The order of the low levels of two electrons on four charges 3/4 (square, R = 2.5 bohr)

Two electrons move in the continuum around fixed point charges: X(1), X(2), X(3) and X(4) go round a square of side R, where R = 2.5. In atomic units Ĥ = h₁ + h₂ + 1/r₁₂, with h = −∇²/2 − (3/4)/r_X(1) − (3/4)/r_X(2) − (3/4)/r_X(3) − (3/4)/r_X(4). Energies omit the Coulomb energy among the centres, 4·(9/16)/2.5 + 2·(9/16)/3.536 ≈ 1.218. The point group is D4h, with X(1) at (1.77, 0, 0), X(2) at (0, 1.77, 0), X(3) at (−1.77, 0, 0) and X(4) at (0, −1.77, 0). Levels are numbered 1¹A₁g, 2¹A₁g, … in each sector. How much of their order can be proved?

Bounds are rounded outwards (lower ones down, upper ones up). Gaps come from the printed numbers.

The states of h below −0.211 are counted by the eigenvalues above 1 of its Birman–Schwinger kernel. Expanding that in 1540 Sturmians, with a bound on the rest, shows that eigenvalue number 30 is at most 0.966, so there are only 29: 5×a₁g + 5×eu + 4×a₂u + 2×b₁g + 2×b₂g + 2×eg + b₂u + b₁u. Gaussian orbitals |i⟩ approximate those, and 2×a₁g + b₁g + 2×eu + b₂g + eg more allow for correlation. Bounds on their residuals prove h ≥ Σ eᵢ|i⟩⟨i| − 0.211(1 − P), where P projects on all 39. These are the main ones used below, with their radius about the centre of charge and their e:

orbital | √⟨r²⟩ | e
1a₁g | 1.94 | −1.2632
1eu | 2.48 | −0.9353
1a₂u | 3.03 | −0.6872
1b₁g | 3.08 | −0.6321
2a₁g | 4.2 | −0.5569
1b₂g | 3.9 | −0.4975
1eg | 4.3 | −0.4503
3a₁g | 4.2 | −0.4484
2eu | 5.4 | −0.4258

Without repulsion a configuration has its bare energy, the sum of its e. A state with an electron outside P is only known to lie above −1.2632 − 0.211 = −1.4742, a ceiling on every bound from these orbitals. Bazley's projection restores part of the repulsion: by Cauchy–Schwarz, 1/r₁₂ is at least the operator that is (Q r₁₂ Q)⁻¹ on a set Q of configurations and 0 elsewhere, so that replacement lowers every level. Here Q holds all 1521 products, and the true Ĥ in the same space gives upper bounds (29 s). Each gap is relative to the level's distance below the one-electron ion at −1.263.

level | leading configuration (uncertified) | its bare energy | lower | upper | gap
1¹A₁g | (1a₁g)² 92% | −1.2632 − 1.2632 = −2.5264 | −2.097 | −2.085 | 1.5%
1³Eu | 1a₁g 1eu 97% | −1.2632 − 0.9353 = −2.1985 | −1.886 | −1.882 | 0.65%
1¹Eu | 1a₁g 1eu 87% | −1.2632 − 0.9353 = −2.1985 | −1.753 | −1.737 | 3.4%
1³A₂u | 1a₁g 1a₂u 93% | −1.2632 − 0.6872 = −1.9504 | −1.659 | −1.651 | 2.1%
1¹B₁g | 1a₁g 1b₁g 57% | −1.2632 − 0.6321 = −1.8953 | −1.634 | −1.631 | 0.82%
1¹A₂u | 1a₁g 1a₂u 82% | −1.2632 − 0.6872 = −1.9504 | −1.616 | −1.604 | 3.5%
1³B₁g | 1a₁g 1b₁g 92% | −1.2632 − 0.6321 = −1.8953 | −1.590 | −1.583 | 2.2%
1³A₁g | 1a₁g 2a₁g 90% | −1.2632 − 0.5569 = −1.8201 | −1.584 | −1.580 | 1.3%
1¹B₂g | (1eu)² 64% | −0.9353 − 0.9353 = −1.8706 | −1.574 | −1.570 | 1.3%
2¹A₁g | 1a₁g 2a₁g 75% | −1.2632 − 0.5569 = −1.8201 | −1.558 | −1.549 | 3.1%
1³A₂g | (1eu)² 97% | −0.9353 − 0.9353 = −1.8706 | −1.550 | −1.545 | 1.8%
1³B₂g | 1a₁g 1b₂g 86% | −1.2632 − 0.4975 = −1.7607 | −1.511 | −1.507 | 1.6%
3¹A₁g | 1a₁g 3a₁g 54% | −1.2632 − 0.4484 = −1.7116 | −1.500 | −1.491 | 3.9%
2³Eu | 1a₁g 2eu 86% | −1.2632 − 0.4258 = −1.6890 | −1.495 | −1.492 | 1.3%
1¹Eg | 1a₁g 1eg 79% | −1.2632 − 0.4503 = −1.7135 | −1.488 | −1.483 | 2.3%
1³Eg | 1a₁g 1eg 82% | −1.2632 − 0.4503 = −1.7135 | −1.486 | −1.481 | 2.3%
2¹Eu | 1a₁g 2eu 74% | −1.2632 − 0.4258 = −1.6890 | −1.485 | −1.480 | 2.3%
2³A₁g | 1a₁g 3a₁g 80% | −1.2632 − 0.4484 = −1.7116 | −1.482 | −1.476 | 2.8%

The same calculation puts every other level at −1.475 or above, so exactly 6·1 + 3·2 + 6·3 + 3·6 = 48 states lie lower, counting each level's spin and spatial degeneracy. The proved order is 1¹A₁g < 1³Eu < 1¹Eu < 1³A₂u < 1¹B₁g < 1¹A₂u < {1³B₁g, 1³A₁g} < 1¹B₂g < {2¹A₁g, 1³A₂g} < 1³B₂g < {3¹A₁g, 2³Eu} < {1¹Eg, 1³Eg, 2¹Eu, 2³A₁g}, with chains of overlapping enclosures in braces. Within braces, 1¹Eg lies below 2³A₁g. Repulsion puts 1¹B₁g below 1¹A₂u, although 1a₁g 1b₁g starts 0.0551 above 1a₁g 1a₂u.

Separate Temple–Lehmann bounds with correlated Gaussians narrow 1¹A₁g to [−2.08765267, −2.08765089], 1³Eu to [−1.8827598, −1.8827451] and 1¹Eu to [−1.7402772, −1.7402185].

Where one configuration makes up at least half of both a triplet and a singlet of the same symmetry, the best of these enclosures test Hund's rule. The means are those of the pure configuration in each spin:

configuration | levels | ⟨r₁₂⟩ | ⟨1/r₁₂⟩ | singlet − triplet | lower level
1a₁g 1eu | 1³Eu, 1¹Eu | 3.40, 2.40 | 0.333, 0.547 | [0.1424679, 0.1425413] | triplet
1a₁g 1a₂u | 1³A₂u, 1¹A₂u | 3.58, 3.10 | 0.322, 0.411 | [0.035, 0.055] | triplet
1a₁g 1b₁g | 1³B₁g, 1¹B₁g | 3.42, 3.30 | 0.337, 0.419 | [−0.051, −0.041] | singlet
1a₁g 2a₁g | 1³A₁g, 2¹A₁g | 4.37, 4.24 | 0.266, 0.332 | [0.022, 0.035] | triplet
1a₁g 2eu | 2³Eu, 2¹Eu | 5.40, 5.37 | 0.219, 0.244 | [0.007, 0.015] | triplet
1a₁g 1eg | 1³Eg, 1¹Eg | 4.41, 4.37 | 0.264, 0.283 | [−0.007, 0.003] | undecided
1a₁g 3a₁g | 2³A₁g, 3¹A₁g | 4.38, 4.35 | 0.266, 0.285 | [−0.024, −0.009] | singlet